Two electrons on a ring with a barrier

Two electrons (ħ = m = 1) move in the continuum on a ring of circumference 10, with −5 ≤ x ≤ 5, in the potential v(x) = 0.5χ[−0.5, 0.5], where χ is 1 on its interval and 0 elsewhere. They have the softened Coulomb repulsion w(r) = 2/√(r² + 0.0625) along the chord r = (10/π)|sin(πΔx/10)|. E is the lowest singlet without flux. What does a flux Φ of half a quantum do?

Bounds, including those on w and one-electron levels, are rounded outwards (lower ones down, upper ones up). Gaps come from the printed numbers.

The lowest one-electron levels are:
Φ | orbital | free wavenumber | energy to first order in v | certified at least
0 | 1 | 0 | 0 + 0.050 | 0.028
0 | 2, 3 | ±(1/5)π | 0.197 + 0.050 ± 0.047 | 0.200, 0.286
0 | 4, 5 | ±(2/5)π | 0.790 + 0.050 ± 0.038 | 0.800, 0.884
½ | 1, 2 | ±(1/10)π | 0.049 + 0.050 ± 0.049 | 0.050, 0.119
Dropping w gives E ≥ 2 × 0.028 = 0.056, and w ≥ w(10/π) ≥ 0.626 raises that to 0.682.

A preliminary trial state gives E ≤ 0.91. Bazley's inequality w ≥ P[P(w + c)⁻¹P]⁻¹P − c holds for any projection P and shift c > 0. If P keeps the orbital products with energy under the cutoff 0.91 + c, all others stay at or above 0.91, and a finite matrix gives the bound. For the orbitals (1,1) alone, ⟨w⟩ ≈ 1.712 would become 1/0.5375 − 0.7 ≈ 1.160 at c = 0.7. The cutoff 1.61 keeps 13 singlets and gives 0.908. The final trial state's main configurations in the first eight orbitals have these uncertified weights.
orbitals | energy | in that matrix's lowest state | in the final trial state
(1,1) | 2 × 0.028 = 0.056 | 0.6095 | 0.6085
(2,2) | 2 × 0.200 = 0.400 | 0.2374 | 0.2380
(1,3) | 0.028 + 0.286 = 0.314 | 0.0866 | 0.0868
(3,3) | 2 × 0.286 = 0.572 | 0.0650 | 0.0652
(1,5) | 0.028 + 0.884 = 0.912 | 0.0007 | 0.0007
(3,5) | 0.286 + 0.884 = 1.170 | 0.0004 | 0.0004
(2,4) | 0.200 + 0.800 = 1.000 | 0.0002 | 0.0002
all others | – | 0.0002 | 0.0002

Rayleigh–Ritz gives upper bounds, and gaps are relative to w's effect, 0.853.
c | cutoff | states | lower | upper | gap | time
0.7 | 1.61 | 13 | 0.90877 | 0.90900 | 0.027% | 30 ms
3 | 3.91 | 34 | 0.908827 | 0.908882 | 0.0064% | 30 ms
10 | 10.91 | 94 | 0.908848 | 0.908865 | 0.0020% | 40 ms
So 0.908848 ≤ E ≤ 0.908865. The trial state has ⟨w⟩ ≈ 0.713 and largest natural occupations 1.348, 0.477, 0.175, under 0.001.

The same method encloses the other states.
state | bound without w | main orbitals and weight | lower | upper | minus E
lowest triplet at Φ = 0 | 0.228 | (1,2), 95% | 0.9638523 | 0.9638552 | [0.0549873, 0.0550072]
lowest singlet at Φ = ½ | 0.100 | (1,1), 40% | 0.962844 | 0.962858 | [0.053979, 0.054010]
lowest triplet at Φ = ½ | 0.169 | (1,2), 96% | 0.9100023 | 0.9100065 | [0.0011373, 0.0011585]
The flux raises the ground state by between 0.0011373 and 0.0011585. The ground state is a singlet at Φ = 0 and a triplet at Φ = ½.

Other repulsions give:
w | ground state at Φ = 0 | at Φ = ½ | shift
0.2/√(r² + 0.0625) | singlet [0.19599, 0.19601] | triplet [0.24846, 0.24847] | [0.05245, 0.05248]
0.5/√(r² + 0.0625) | singlet [0.34280, 0.34283] | triplet [0.36351, 0.36353] | [0.02068, 0.02073]
1/√(r² + 0.0625) | singlet [0.54336, 0.54338] | triplet [0.54981, 0.54983] | [0.00643, 0.00647]
3/√(r² + 0.0625) | singlet [1.26051, 1.26053] | triplet [1.26081, 1.26082] | [0.00028, 0.00031]